Combining N-representability conditions on a budget: 6 electrons in 6 orbitals of methyl isocyanate with its C3–O bond stretched to 2.95 Å

Methyl isocyanate (C₂H₃NO, SMILES CN=C=O, with its heavy atoms numbered from the left), with its C3–O bond stretched from 1.16 to 2.95 Å. Its heavy atoms lie in the xy plane. Bond lengths in Å: N–C3 1.19. We keep 6 electrons in 6 delocalized RHF/6-31G orbitals, named by their main parts, and freeze the other 24. Filled in the mean field: 1 = π(N–C3) + sp(C3), 2 = πz(N–C3), 3 = π(N–C3) − sp(C3). Empty: 4 = p(O), 5 = π*(N–C3), 6 = πz*(N–C3).

H = Σ h_pq E_pq + ½ Σ (pq|rs)(E_pq E_rs − δ_qr E_ps), where E_pq = a_p†a_q + b_p†b_q, and a and b annihilate up and down electrons. Our bounds are for this finite model, defined by these rounded integrals, with h_pq = h_qp, (pq|rs) = (qp|rs) = (rs|pq) and all others zero. Repulsion integrals under 6 were replaced by their mean field. All energies are in millihartree.
h11 = −2731, h22 = −2764, h33 = −2607, h44 = −952, h55 = −2420, h66 = −2416, h13 = −98, h14 = −64, h15 = −29, h26 = −43, h34 = 115, h35 = −19, h45 = 58
(11|11) = 505, (11|22) = 463, (11|33) = 447, (11|44) = 166, (11|55) = 494, (11|66) = 475, (22|22) = 547, (22|33) = 414, (22|44) = 146, (22|55) = 459, (22|66) = 502, (33|33) = 519, (33|44) = 198, (33|55) = 491, (33|66) = 478, (44|44) = 796, (44|55) = 174, (44|66) = 171, (55|55) = 548, (55|66) = 501, (66|66) = 547
(12|12) = 28, (13|13) = 115, (15|15) = 118, (16|16) = 43, (23|23) = 22, (25|25) = 13, (26|26) = 142, (34|34) = 6, (35|35) = 86, (36|36) = 46, (56|56) = 23
(11|13) = 22, (11|14) = 14, (11|26) = 16, (11|34) = −26, (11|35) = 41, (11|45) = −16, (22|13) = 64, (22|14) = 8, (22|15) = 48, (22|26) = 79, (22|34) = −22, (22|35) = 36, (22|45) = −12, (33|13) = −52, (33|14) = 17, (33|15) = −8, (33|26) = −48, (33|34) = −29, (33|35) = −50, (33|45) = −7, (44|13) = −37, (44|14) = −18, (44|15) = −16, (44|26) = −25, (44|34) = 38, (44|35) = −16, (44|45) = 26, (55|13) = −7, (55|14) = 17, (55|15) = −24, (55|26) = −22, (55|34) = −29, (55|35) = −15, (55|45) = −13, (66|13) = −13, (66|14) = 16, (66|15) = −9, (66|26) = −16, (66|34) = −29, (66|35) = −6, (66|45) = −12
(12|16) = −7, (12|36) = 23, (12|56) = 14, (13|14) = −11, (13|15) = 85, (13|26) = 95, (13|35) = 51, (14|15) = −11, (14|26) = −10, (15|26) = 86, (15|35) = 25, (16|23) = 25, (16|25) = 11, (16|36) = −27, (23|36) = −20, (23|56) = 9, (25|36) = 7, (26|35) = 63, (35|45) = −6

What is the best lower bound on the energy E of the lowest singlet that we can find, if the conditions that we add to P, Q and G may cost 1000 in all? The variational 2-RDM (two-electron reduced density matrix) lower bound, or bootstrap, is a semidefinite program. Its unknowns are the one- and two-body moments (expectation values), and it minimizes ⟨H⟩ under conditions that the true state meets. The moments that it finds, the minimizer, need not be those of any state. They can be taken real, and averaged over spin rotations and the changes of orbitals' signs that leave H unchanged. We start with the sum rules ⟨N⟩ = 6, ⟨E_pq N⟩ = 6⟨E_pq⟩ and ⟨S²⟩ = 0, and with ⟨O†O⟩ ≥ 0 for every O that removes two electrons (the P condition), adds two (Q) or moves one (G).

For orbital 1, say, α1 = a1†a1, β1 = b1†b1, α1′ = 1 − α1, n1 = E11, m1 = 2 − n1, S1 is its spin, and z1 and s1 project on zero and single occupation. A configuration lists the number of electrons in each orbital. The upper bound comes from a truncated configuration-interaction (CI) trial state, here multireference CISD (up to two electrons moved from 222000 or 202002), at −9738.174. Its main configurations, with their weights rounded down, are 222000 94.1%, 202002 1.4%, 112011 1.1%, 022020 0.91%, 211011 0.74%, 220020 0.58%. We build several such states with the help of full CI, which is affordable here, and pick one with a small error. Full CI also guides the search, by showing how much is left to gain. Numbers are computed in floating point unless they are called proved. Proved bounds are rounded outwards. Unproved energies and gains can be off by 1 in their last digit, as we round them so that they add up. Working uses the printed numbers, an expectation value given without working uses the unrounded moments, and a 0 may be a small number rounded.

P, Q and G give −9747.775, which leaves a gap of 9.601. We show a few of the moments, rounded, in units of 10⁻⁴. We mostly pick ones that differ a lot from the trial state's, or that a test below depends on.
moment | meaning | trial state | minimizer
n4 | electrons in p(O) | 6 | 234
z3 | orbital 3 empty | 78 | 200
m1m3 | holes in orbital 1 times holes in orbital 3 | 15 | 468
n4n5 | electrons in p(O) times electrons in π*(N–C3) | 3 | 407
S2·S3 | spin correlation of πz(N–C3) and orbital 3 | −15 | −57
S3·S6 | spin correlation of orbital 3 and πz*(N–C3) | 12 | 56
E61E52 | electrons from orbital 1 to πz*(N–C3) and from πz(N–C3) to π*(N–C3) | 548 | 208
Against the trial state, the minimizer changes the terms of H that move no electrons by +15.75. Among the others, it saves most on moving two electrons from orbital 1 and πz(N–C3) to π*(N–C3) and πz*(N–C3) (−5.04), then a pair from orbital 3 to π*(N–C3) (−3.90), then a pair from orbital 1 to π*(N–C3) (−3.53).
With K = n4 + n5 + n6 electrons excited, ⟨K(K − 1)⟩/⟨K⟩ would be 1 for double excitations alone. It is 1.04 in the trial state and 2.32 in the minimizer, whose excitations come in larger bunches.

Erdahl's T1 condition is ⟨O†O + OO†⟩ ≥ 0 for any sum O of products of three annihilators. The three-body terms cancel. T2 is like T1, but for products of a creator followed by two annihilators. The negative eigenvalues of the whole T1 matrix, over spin orbitals, add up to −3660 in those units, with most weight on products of the orbitals 356 (14%), 156 (8%), 124 (7%) and 135 (7%). Those of T2 add up to −18978, led by 2†35 (4%), 1†35 (3%), 2†36 (3%) and 3†36 (3%).

To find the numbered tests, we scan thousands of simple inequalities at the minimizer, and pick a few that it breaks, favouring short ones with a large estimated gain.

(1) The spin of πz*(N–C3) can couple to orbital 3 only while that holds one electron, and S3·S6 is −¾ in a singlet and ¼ in a triplet. So S3·S6 ≤ ¼ s3.
⟨¼ s3 − S3·S6⟩ = ¼(59) − 56 ≈ −41, which is impossible. The trial state gives 13.2.

(2) The spin of orbital 3 can't pair fully with πz(N–C3), p(O) and π*(N–C3) at once. They have spin j ≤ 3/2, and its product with a spin ½ is at least −(j + 1)/2. So S3·(S2 + S4 + S5) ≥ −(5/4) s3.
⟨(5/4) s3 + S2·S3 + S3·S4 + S3·S5⟩ = (5/4)(59) + (−57) + (−37) + (−47) ≈ −67, which is impossible. The trial state gives 50. Mixing in 67/117 ≈ 57% of the trial state would repair it, so alone it can close at most that much of the gap.

(3) X = α5 + α6 − α4 − β4 takes integer values, so X(X − 1) ≥ 0.
⟨½X(X − 1)⟩ = ⟨α4 + β4 + α4β4 − α4α5 − β4α5 − α4α6 − β4α6 + α5α6⟩ = 117 + 117 + 1 − 89 − 114 − 88 − 113 + 116 = −53, which is impossible. The trial state gives 46.

(4) W = S3·S4 − 3 S3·S6 vanishes unless orbital 3 has an unpaired electron. If only orbital 4 has one too, W ≥ −¾, and if only 6 has, W ≥ −¾. If both have, W is −½ in the quartet and ½ ± ½√13 in the doublets. So, rounding down, W ≥ −(11/8) s3.
⟨(11/8) s3 + S3·S4 − 3 S3·S6⟩ = (11/8)(59) + (−37) − 3(56) ≈ −124, which is impossible. The trial state gives 102. So alone it can close at most 124/226 ≈ 55% of the gap.

Braces limit O to some orbitals. Three sets in braces give the orbitals for each of O's three factors. Doublet or quartet limits O to that spin. We can ask that a few orbitals have a positive reduced density matrix, with only the electron numbers and spins that the other orbitals can complete. Its higher moments are new unknowns, shared with any other condition on those orbitals.
A condition's cost is its number of Lagrange multipliers: one for an equation or inequality, and r(r + 1)/2 for each spin block with r rows, which makes 2034 for P, Q and G. Its least eigenvalue is that of its matrix at the current minimizer, in the moments' units, with a row for each distinct product of operators. Its gain is the rise in the bound when we add it and solve again. A density matrix has a row for each allowed state. Higher moments are chosen to make the least eigenvalue as large as possible, even where kept conditions share them.
These are the candidates, each tried on its own. Some come from the tests. The others are of types drawn at random, with any orbitals picked from many choices for a large estimated gain, at this minimizer or at the one with another candidate added.
condition | cost | least eigenvalue | gain
(a) (4) alone | 1 | – | 0.243
(b) (2) alone | 1 | – | 0.355
(c) density matrix of {1,2,3} | 105 | −12 | 2.169
(d) density matrix of {2,5,6} | 105 | −5.5 | 0.892
(e) doublet T1 on {2,5}{1,3,6}{1,3,6} | 171 | −128 | 2.522
(f) T1 on {1,3,5,6} | 220 | −92 | 1.275
(g) T2 on {2,5,6}†{2,5}{2,6} | 276 | −83 | 0.717
(h) T1 on {1,3}{1,3,5}{2,3,5,6} | 328 | −130 | 2.852

Do the gains add? We try some pairs.
conditions | cost | sum of their gains | gain together
(a) and (d) | 106 | 1.135 | 0.986
(b) and (c) | 106 | 2.524 | 2.169
(b) and (d) | 106 | 1.247 | 1.027
(c) and (e) | 276 | 4.691 | 2.920
(c) and (f) | 325 | 3.444 | 2.433
(c) and (g) | 381 | 2.886 | 2.324
(c) and (h) | 433 | 5.021 | 3.100
(d) and (e) | 276 | 3.414 | 3.270
(d) and (f) | 325 | 2.167 | 2.053
(e) and (g) | 447 | 3.239 | 3.092
(e) and (h) | 499 | 5.374 | 3.225
(f) and (g) | 496 | 1.992 | 1.810
Of these pairs, (e) and (h) overlap most, by 2.149. No pair gains much more than its parts.

These are all the combinations that fit the budget and leave no room for another candidate.
conditions | cost | sum of their gains | gain together
(a), (b), (c), (d), (e), (f) and (g) | 879 | 8.173 | 3.625
(a), (b), (c), (d), (e), (f) and (h) | 931 | 10.308 | 3.934
(a), (b), (c), (d), (e), (g) and (h) | 987 | 9.750 | 3.900
(a), (b), (c), (f), (g) and (h) | 931 | 7.611 | 3.282
(a), (b), (d), (f), (g) and (h) | 931 | 6.334 | 3.237
(a), (b), (e), (f), (g) and (h) | 997 | 7.964 | 3.660
We keep (a), (b), (c), (d), (e), (f) and (h). Adding up the separate gains would have made the same choice.

The gap is now 5.667. What is still wrong with the minimizer?
moment | meaning | trial state | minimizer
m3 | holes in orbital 3 | 255 | 357
n5 | electrons in π*(N–C3) | 543 | 664
z1 | orbital 1 empty | 112 | 156
E51² | a pair from orbital 1 to π*(N–C3) | −1902 | −2131
E62E15 | electrons from πz(N–C3) to πz*(N–C3) and from π*(N–C3) to orbital 1 | 496 | 595
Against the trial state, the minimizer changes the terms of H that move no electrons by +11.35. Among the others, it saves most on moving a pair from orbital 1 to π*(N–C3) (−2.70), then a pair from orbital 3 to π*(N–C3) (−2.13), then two electrons from orbital 1 and πz(N–C3) to π*(N–C3) and πz*(N–C3) (−2.11).
⟨K(K − 1)⟩/⟨K⟩ is 1.35, against 1.04 in the trial state.

The negative eigenvalues of T1 add up to −558, led by 156 (7%), 155 (6%), 366 (6%) and 355 (5%). Those of T2 add up to −3242, led by 3†15 (4%), 1†16 (4%), 1†36 (3%) and 1†35 (3%).

(5) This tests the amplitude for moving two electrons from πz(N–C3) and π*(N–C3) to orbital 1 and πz*(N–C3) with the T2 operators u = b1†a1a2, v = b5†a1a6 and w = b2†a1a3, writing (u,v) for ⟨u†v + vu†⟩.
(u,u) = ⟨α1β1′α2 + α1′β1α2′⟩ = ⟨β1′ − α1′β1′ + α1′α2′ − β1′α2′⟩ = 232 − 156 + 41 − 60 = 57
(v,v) = ⟨α1β5′α6 + α1′β5α6′⟩ = ⟨α6 + α1′β5 − α1′α6 − β5α6⟩ = 353 + 141 − 79 − 114 = 301
(w,w) = ⟨α1β2′α3 + α1′β2α3′⟩ = ⟨β2′ − α1′β2′ + α1′α3′ − β2′α3′⟩ = 301 − 60 + 31 − 47 = 225
(u,v) = ⟨−a6†b1†b5a2⟩ = −130
(u,w) = ⟨−a3†b1†b2a2⟩ = 34
(v,w) = ⟨−a6†b2†b5a3⟩ = 14
For O = 5u + 2v − w, (O,O) = 25(57) + 4(301) + 225 + 20(−130) − 10(34) − 4(14) = −142, which is impossible. The trial state gives 300.

T2′ extends T2 by letting each of its two squares add its own single annihilators, on any of the same orbitals, to O.
Leaving out each addition in turn would lose 0.000, 0.000, 0.103, 0.533, 0.527, 0.034 and 0.309. So (4), for one, could now be dropped. For comparison, P, Q and G would leave 4.331 with all of T1 at a cost of 2695, or 2.546 with all of T2′ at a cost of 30201.

For the conditions that we kept, the Lagrange multipliers write H as a constant plus terms with nonnegative expectation values (a sum-of-squares certificate, too long to print). Rounding them and the trial state, checking in exact arithmetic and rounding the result outwards proves −9743.841 ≤ E ≤ −9738.173.
Evaluating the certificate in the trial state shows where the remaining gap is, rounded so as to add up: 0.245 in P, 0.790 in Q, 3.717 in G, 0.144 in the density matrix of {1,2,3}, 0.064 in the density matrix of {2,5,6}, 0.113 in doublet T1 on {2,5}{1,3,6}{1,3,6}, 0.123 in T1 on {1,3,5,6} and 0.471 in T1 on {1,3}{1,3,5}{2,3,5,6}. The other conditions have under 0.001 each. Full CI gives −9740.279, so 2.105 of the gap is the trial state's own error.